# A lower bound that keeps the on-site repulsion, by freezing one spin at a time: the out-of-plane π electrons of the anion C=C=C=N[O-]

The anion C₃H₂NO⁻ (SMILES C=C=C=N[O-], with its heavy atoms numbered from the left). Bond lengths in Å: C1–C2 1.32; C3–N 1.24; N–O 1.29. We keep 6 electrons in 5 atom-centred combinations of RHF/6-31G* orbitals, and freeze the other 30. They are 1 = p(C1), 2 = p(C2), 3 = p(C3), 4 = p(N), 5 = p(O). Only the Coulomb integrals (pp|qq) are kept, and the mean field of the others is included in h.

H = Σ h_pq E_pq + ½ Σ (pq|rs) (E_pq E_rs − δ_qr E_ps), where E_pq = a†_p↑ a_q↑ + a†_p↓ a_q↓. It is defined by these rounded integrals, in millihartree, with h_pq = h_qp and (pq|rs) = (qp|rs) = (rs|pq). Any others are zero.
h11 = −1157, h22 = −1364, h33 = −1564, h44 = −1723, h55 = −1688, h12 = −162, h13 = 33, h14 = −3, h15 = −4, h23 = −174, h24 = 31, h25 = −1, h34 = −179, h35 = 22, h45 = −145
(11|11) = 590, (11|22) = 340, (11|33) = 196, (11|44) = 139, (11|55) = 108, (22|22) = 646, (22|33) = 341, (22|44) = 207, (22|55) = 144, (33|33) = 633, (33|44) = 370, (33|55) = 222, (44|44) = 759, (44|55) = 369, (55|55) = 775

Proved bounds are rounded outwards, gaps and percentages come from the printed bounds, and a number after “at most” is rounded up. Means, estimates and other approximate numbers below are rounded one at a time, so a list of them can miss its exact total in the last digit, and one that shows as zero may just be small.

The aim is to bound the lowest energy E of 6 electrons from below, by an argument whose matrices have only one row for each orbital. Write n1 = E_11, T12 = E_12 + E_21 and so on, and |A|² = A†A.

## A trial state

For an upper bound use a Gutzwiller state ψ. Start from the determinant with these molecular orbitals, given as unnormalized combinations of orbitals 1 to 5:
two electrons in each of (−3, 16, 50, 40, −2), (4, −3, −7, 13, 50) and (50, 28, 1, −9, 1)
Expand it in occupations of the original orbitals, and multiply each term by g_p for every doubly occupied p, with g = (0.5, 0.9, 0.75, 0.7, 0.6).
Summing exactly over its 100 determinants gives, for the occupations and the main hops,
⟨n1⟩ ≈ 1.18, ⟨n2⟩ ≈ 0.91, ⟨n3⟩ ≈ 1.20, ⟨n4⟩ ≈ 0.99, ⟨n5⟩ ≈ 1.72, ⟨T12⟩ ≈ 1.69, ⟨T23⟩ ≈ 0.79, ⟨T34⟩ ≈ 1.54, ⟨T45⟩ ≈ 1.01
The one-electron part of H has the mean −9947.16 and the repulsion 4213.73, both rounded up, so E ≤ −5733.4.

## Dropping the fluctuations

Measure the charges from round values near their means, δn = n − (1.2, 0.9, 1.2, 1, 1.7), and let W = ½ Σ (pp|qq) δn_p δn_q, summed over all p and q. Then
H − W = −5977.205 + 119.8 n1 + 163.4 n2 + 168.6 n3 + 80.9 n4 + 136.6 n5 − 162 T12 + 33 T13 − 3 T14 − 4 T15 − 174 T23 + 31 T24 − T25 − 179 T34 + 22 T35 − 145 T45
Call the matrix of this one-electron operator F. Its eigenvalues, rounded down and checked exactly, are −128, −39.1, 103, 262.9 and 470.4. The Coulomb matrix (pp|qq) is positive definite, so dropping W and filling the lowest levels gives Onsager's bound, E ≥ −5977.205 − 2·128 − 2·39.1 + 2·103 = −6105.405.

That is about 372.0 below the upper bound, and ⟨W⟩ in ψ accounts for 291.2 of it, because hopping keeps the charges fluctuating:
⟨δn1²⟩ ≈ 0.32, ⟨δn2²⟩ ≈ 0.36, ⟨δn3²⟩ ≈ 0.38, ⟨δn4²⟩ ≈ 0.38, ⟨δn5²⟩ ≈ 0.21

## How much on-site repulsion can be kept

The next argument can handle on-site terms ½ u_p δn_p², so take as much of them out of W as leaves the rest a sum of squares. Then Σ u_p c_p² can't exceed Σ (pp|qq) c_p c_q for any charges c that add up to zero. The tightest limits from moving one charge between two orbitals, along with the tightest for each orbital, are
u1 + u2 ≤ 556, u2 + u3 ≤ 597, u3 + u4 ≤ 652, u4 + u5 ≤ 796
W is smallest on a pattern of charges near c = (−1, 2, −2, 1, 0), which gives the limit u1 + 4 u2 + 4 u3 + u4 ≤ 2231.
Each unit of u_p gains about ½ ⟨δn_p²⟩, and the estimates here use unrounded values. Equal values can go up to about 222, for an estimated gain of 184. By this estimate, it is better to spend where the fluctuation is largest for its coefficient in these limits. Within the limits from every possible c, we maximize a weighted sum of the √(u_p + ū), where ū is the limit for equal values. We try weighting by the fluctuations, and then by how fast each u_p raises the next argument's bound, and keep the u with the higher bound. Tuning numerically gives
u = (360, 140, 248, 244, 480), with an estimated gain of 227.
With these values, the rest of W is smallest on a pattern of charges near c = (1, −2, 2, −2, 1), which gives the limit u1 + 4 u2 + 4 u3 + 4 u4 + u5 ≤ 3405.
The δn add up to zero, so eliminate δn5 from W′ = W − ½ Σ u_p δn_p² and complete the square in each of the others in turn. The weights are about 155, 19, 11 and 2.0, all positive, so W′ ≥ 0, and dropping it leaves a Hubbard model.

## Freezing one spin at a time

Let z_p = n_p − 1 and s_pσ = 2 a†_pσ a_pσ − 1, which is ±1. Then ½ u_p z_p² = Δ_p (1 + s_p↑ s_p↓), with Δ = u/4. Following Langer and Mattis, give half of this interaction to each spin. The up electrons then move in a potential ±Δ_p that the down electrons set:
K↑ = Σ M_pq (a†_p↑ a_q↑ − ½ δ_pq), with M_pq = f_pq + δ_pq Δ_p s_p↓,
and likewise for K↓. Off the diagonal, f = F. On it, f_pp = F_pp − u_p z̄_p − μ − v_p, where z̄ = z − δn is roughly the mean of z, and μ is a chemical potential, which is tuned, and usually puts zero between the filled and empty eigenvalues of f, or near a half-filled one. The terms v_p z_p are held back to cancel ones that the squares will produce, so v is adjusted to match those, both before and after the squares are rounded. Take
Δ = (90, 35, 62, 61, 120)
z̄ = (0.2, −0.1, 0.2, 0, 0.7)
μ = 140
v = (−28.2, 4.4, −9, −5.1, −86.4)
Then f has the diagonal (−64, 33, −12, −54, −253). The constant gains tr F + Σ Δ + ½ Σ u z̄² + μ Σ z, and becomes −5977.205 + 669.3 + 368 + 130.46 + 140 = −4669.445. So
H ≥ K↑ + K↓ − 4669.445 − 28.2 z1 + 4.4 z2 − 9 z3 − 5.1 z4 − 86.4 z5

For two vectors χ and φ, let C = Σ χ_p a_p↑ and B = Σ (Mφ)_p a_p↑. The s_p↓ commute with every a_q↑, so B†B + BB† is just |Mφ|², and the terms with six fermion operators cancel between these two squares:
|wC + B|² + |wC† − B†|² = w² |χ|² + |Mφ|² + w ([C†, B] + [B†, C])
If the χ and φ run over dual bases, the commutators add up to 4K↑. Since s² = 1, |Mφ|² = φ·Qφ + 2 Σ Δ_p φ_p (fφ)_p s_p↓, where Q = f² + Δ². So, dividing by 4w and adding the two spins,
K↑ + K↓ ≥ −Σ (w |χ|² + φ·Qφ/w)/2 − Σ r_p z_p, with r_p = Δ_p Σ φ_p (fφ)_p/w,
where the unlabelled sums run over the basis, and each member has its own w > 0. Call the first sum the cost. The lower triangle of Q, rounded, is
1: 39554
2: −809, 59796
3: 26129, −14571, 67878
4: −9995, 31126, 3131, 60673
5: 2591, −7455, 20167, 40558, 99935

## Choosing the basis

The simplest choice makes χ = φ each orbital in turn, with w = √Q_pp. The cost is then about 199 + 245 + 261 + 246 + 316 = 1267, which would give about −5936 if the terms in z still cancelled. That wastes the off-diagonal part of Q. Replacing the basis vector φ⁽ᵏ⁾ by φ⁽ᵏ⁾ − x φ⁽ʲ⁾, and χ⁽ʲ⁾ by χ⁽ʲ⁾ + x χ⁽ᵏ⁾, keeps the bases dual. To second order it is best at x = Q_jk/(w_j (w_j + w_k)), where it gains Q_jk²/(2 w_j w_k (w_j + w_k)). These are the pairs with a Q_jk that is not rounded to zero, or the twelve largest if there are more, worked out from the unrounded Q.

| j, k | x | estimated gain |
| --- | --- | --- |
| 1, 2 | −0.01 | 0.0 |
| 1, 3 | 0.29 | 14.3 |
| 1, 4 | −0.11 | 2.3 |
| 1, 5 | 0.03 | 0.1 |
| 2, 3 | −0.12 | 3.3 |
| 2, 4 | 0.26 | 16.4 |
| 2, 5 | −0.05 | 0.6 |
| 3, 4 | 0.02 | 0.2 |
| 3, 5 | 0.13 | 4.3 |
| 4, 5 | 0.29 | 18.8 |

No basis can bring the cost below the trace of √Q, which is about 1186. That is reached when Σ w χχᵀ = √Q, so take the χ from completing squares in √Q, which to first order gives the x above. We choose the basis before the last adjustment of v, and so with a Q slightly different from the one shown. The dual vectors φ form a triangular matrix. Round it to one decimal, move entries below its diagonal by 0.1 where that lowers the cost, and drop those that gain almost nothing. The χ are then the exact duals of the φ, and are shown rounded. Each w is near √(φ·Qφ/|χ|²), and each cost (w |χ|² + φ·Qφ/w)/2 is rounded up.

| φ | χ | φ·Qφ | w | cost |
| --- | --- | --- | --- | --- |
| (1, 0, 0, 0, 0) | (1, 0, 0.3, −0.17, 0.045) | 39554 | 188 | 210.6 |
| (0, 1, 0, 0, 0) | (0, 1, −0.1, 0.39, −0.115) | 59796 | 226 | 265.2 |
| (−0.3, 0.1, 1, 0, 0) | (0, 0, 1, 0.1, 0.15) | 53493 | 228 | 235.1 |
| (0.2, −0.4, −0.1, 1, 0) | (0, 0, 0, 1, 0.5) | 40895 | 181 | 226.1 |
| (−0.1, 0.3, −0.1, −0.5, 1) | (0, 0, 0, 0, 1) | 63398 | 252 | 251.8 |

They give r ≈ (−28.6, 4.1, −8.6, −5.6, −87.0). Since |z_p| ≤ 1, what is left of Σ (v_p − r_p) z_p is at least −2.2. Hence
E ≥ −4669.445 − 210.6 − 265.2 − 235.1 − 226.1 − 251.8 − 2.2 = −5860.445
which closes 66% of the gap between Onsager's bound and the upper bound.

## Where the slack is

The lower bound is at most 127.1 below the upper bound. Evaluating each nonnegative part in ψ shows where that slack lies.

| part | slack |
| --- | --- |
| W′, the repulsion that was dropped | 63.8 |
| the squares of the first row | 4.4 |
| the squares of the second row | 7.0 |
| the squares of the third row | 11.4 |
| the squares of the fourth row | 4.3 |
| the squares of the fifth row | 33.4 |
| rounding, and the leftover terms in z | 2.8 |

## Result

So, rounding outwards, −5860.5 ≤ E ≤ −5733.4 is proved for this Hamiltonian. The window is 127.1 millihartree wide. Diagonalizing in floating point gives E ≈ −5742.0, which isn't part of the proof.